Order of two Bloch levels at Γ in a monoclinic lattice with space group Pc

A particle in the infinite continuum has H = −∇² + V, with

V = −0.3 C₁ + 0.4 C₂ − 0.3 C₃ − 0.3 C₄
C₁ = sin x
C₂ = cos y
C₃ = cos x cos y
C₄ = sin y cos z

The coordinates are the phases bᵢ·r of the cell's reciprocal basis, so ∇² = ∂x² + 0.5∂x∂z + 1.25∂y² + 1.5∂z², with energies in units of ħ²b₁²/2m. Reciprocal vectors G = (h, j, l) have integer entries, and |G|² = h² + 0.5hl + 1.25j² + 1.5l².

At Bloch vector k = (0, 0, 0), sector A is odd under (x, y, z) → (x, −y, z + π). Sector B is even under (x, −y, z + π). Bound their lowest levels, E_A and E_B, and Δ = E_B − E_A.

Bounds are rounded outwards (lower ones down, upper ones up). Percentages, and bounds on Δ for this V, come from the printed numbers.

Term by term V ≥ −(0.3×1 + 0.4×1 + 0.3×1 + 0.3×1) = −1.3, and subdividing the cell proves V ≥ v = −0.895.

Sector A has symmetrized waves of kinetic energy 1.25, 1.5, 1.5, …, of which twelve are needed.

function | kinetic energy t | mean square
f₁ = sin y | 1.25 | 1/2
f₂ = cos z | 1.5 | 1/2
f₃ = sin(x − z) | 2 | 1/2
f₄ = sin x sin y | 2.25 | 1/4
f₅ = cos y cos z | 2.75 | 1/4
f₆ = sin(x + z) | 3 | 1/2
f₇ = cos(x − z) cos y | 3.25 | 1/4
f₈ = cos(x + z) cos y | 4.25 | 1/4
f₉ = sin 2y | 5 | 1/2
f₁₀ = cos x sin 2y | 6 | 1/4
f₁₁ = cos 2y cos z | 6.5 | 1/4
f₁₂ = sin y cos 2z | 7.25 | 1/4

C₁f₁ = f₄
C₂f₁ = (1/2) f₉
C₃f₁ = (1/2) f₁₀
C₄f₁ = (1/2) f₂ − (1/2) f₁₁
Vf₁ = −0.15 f₂ − 0.3 f₄ + 0.2 f₉ − 0.15 f₁₀ + 0.15 f₁₁
C₁f₂ = (1/2) f₃ + (1/2) f₆
C₂f₂ = f₅
C₃f₂ = (1/2) f₇ + (1/2) f₈
C₄f₂ = (1/2) f₁ + (1/2) f₁₂
Vf₂ = −0.15 f₁ − 0.15 f₃ + 0.4 f₅ − 0.15 f₆ − 0.15 f₇ − 0.15 f₈ − 0.15 f₁₂

So f₁ has energy θ = 1.25, and squared couplings (after normalization) w₂ = 0.15² = 0.0225, w₄ = 0.3²/2 = 0.045, w₉ = 0.2² = 0.04, w₁₀ = 0.15²/2 = 0.01125 and w₁₁ = 0.15²/2 = 0.01125. Orthogonal to f₁ and f₂, H ≥ t + v ≥ 1.5 − 0.895 = 0.605. So E = 0.604 is a lower bound if the Schur complement of H − E on f₁ and f₂ is nonnegative. Each other function lowers that by at most the product of its couplings over t + v − E, which leaves 1/2 × [[a, b], [b, c]], with
a = 0.646 − 0.045/0.751 − 0.04/3.501 − 0.01125/4.501 − 0.01125/5.001 ≥ 0.5699
c = 0.896 − 0.0225/0.501 − 0.08/1.251 − 0.0225/1.501 − 0.01125/1.751 − 0.01125/2.751 − 0.01125/5.751 ≥ 0.7596
b = −0.15
As a > 0 and ac ≥ b², E_A ≥ 0.604. From above, f₁ + u f₂ has energy (1.25 − 0.3 u + 1.5 u²)/(1 + u²), and u = 0.47 gives E_A ≤ 1.180.

Sector B starts at t = 0, 1, 1, …, of which ten are needed.

function | t | mean square
g₁ = 1 | 0 | 1
g₂ = cos x | 1 | 1/2
g₃ = sin x | 1 | 1/2
g₄ = cos y | 1.25 | 1/2
g₅ = cos x cos y | 2.25 | 1/4
g₆ = sin x cos y | 2.25 | 1/4
g₇ = sin y cos z | 2.75 | 1/4
g₈ = cos 2y | 5 | 1/2
g₉ = cos x cos 2y | 6 | 1/4
g₁₀ = sin 2y cos z | 6.5 | 1/4

C₁g₁ = g₃
C₂g₁ = g₄
C₃g₁ = g₅
C₄g₁ = g₇
Vg₁ = −0.3 g₃ + 0.4 g₄ − 0.3 g₅ − 0.3 g₇
C₁g₄ = g₆
C₂g₄ = (1/2) g₁ + (1/2) g₈
C₃g₄ = (1/2) g₂ + (1/2) g₉
C₄g₄ = (1/2) g₁₀
Vg₄ = 0.2 g₁ − 0.15 g₂ − 0.3 g₆ + 0.2 g₈ − 0.15 g₉ − 0.15 g₁₀

Here θ = 0, and w₃ = 0.3²/2 = 0.045, w₄ = 0.4²/2 = 0.08, w₅ = 0.3²/4 = 0.0225 and w₇ = 0.3²/4 = 0.0225. Keeping g₁ and g₄, with E = −0.222 below 1 − 0.895:
a = 0.222 − 0.045/0.327 − 0.0225/1.577 − 0.0225/2.077 ≥ 0.0592
c = 0.736 − 0.01125/0.327 − 0.0225/1.577 − 0.02/4.327 − 0.005625/5.327 − 0.005625/5.827 ≥ 0.6806
b = 0.2
As a > 0 and ac ≥ b², E_B ≥ −0.222. From above, g₁ + u g₄ has energy (0.4 u + 0.625 u²)/(1 + 0.5 u²), and u = −0.31 gives E_B ≤ −0.061.

So far −1.402 ≤ Δ ≤ −0.665, which already puts B lower. Now let P project on a sector's n functions of least kinetic energy, listed above or not. Ritz's upper bound ignores the rest. Schur's lower bound keeps the couplings to them, but lowers V to −0.895 among them. Aronszajn's lowers W = V + 0.895 ≥ 0 to WP(PWP)⁻¹PW, and also bounds the second level, which Temple's inequality needs.

sector | n | Ritz (upper) | Schur | Aronszajn | Temple | (upper − best lower)/splitting | time
A | 1 | 1.25 | 0.56 | 0.59 | no bound | 54% | 4 ms
A | 3 | 1.18 | 0.98 | 1.02 | no bound | 13% | 3 ms
A | 7 | 1.139 | 1.087 | 1.096 | 0.665 | 3.5% | 4 ms
A | 17 | 1.122 | 1.106 | 1.107 | 0.912 | 1.2% | 3 ms
A | 38 | 1.109666 | 1.109582 | 1.109584 | 1.107034 | 0.0066% | 6 ms
A | 85 | 1.10959145 | 1.10959053 | 1.10959054 | 1.10954577 | 7.4×10⁻⁵% | 16 ms
B | 1 | 0.00 | −0.28 | −0.23 | −1.62 | 19% | 3 ms
B | 3 | −0.04 | −0.22 | −0.19 | −0.27 | 12% | 3 ms
B | 8 | −0.1221 | −0.1241 | −0.1240 | −0.1298 | 0.15% | 3 ms
B | 19 | −0.12331 | −0.12380 | −0.12379 | −0.12600 | 0.039% | 4 ms
B | 45 | −0.1237277 | −0.1237310 | −0.1237310 | −0.1237624 | 0.00027% | 7 ms

Hence −1.23332245 ≤ Δ ≤ −1.23331824, and B is lower. Among all the levels at this k (uncertified), E_A is band 4 and E_B is band 1.

First-order perturbation theory gives Δ = −1.25. Second order gives 1.25 − 0.0225/0.25 − 0.045/1 − 0.04/3.75 − 0.01125/4.75 − 0.01125/5.25 ≈ 1.0998 for A, which is provably too low, by about 0.79% of |Δ|. For B it gives 0 − 0.045/1 − 0.08/1.25 − 0.0225/2.25 − 0.0225/2.75 ≈ −0.1272, which is provably too low, by about 0.28% of |Δ|.

With λV in place of V, the two unrounded second-order sums predict Δ ≈ −1.25 + 0.023 λ².

λ | predicted | certified Δ
−1 | −1.23 | [−1.24, −1.23]
0.25 | −1.25 | [−1.25, −1.24]
0.5 | −1.24 | [−1.25, −1.24]
1 | −1.23 | [−1.24, −1.23]
2 | −1.16 | [−1.22, −1.21]
4 | −0.882 | [−1.19, −1.18]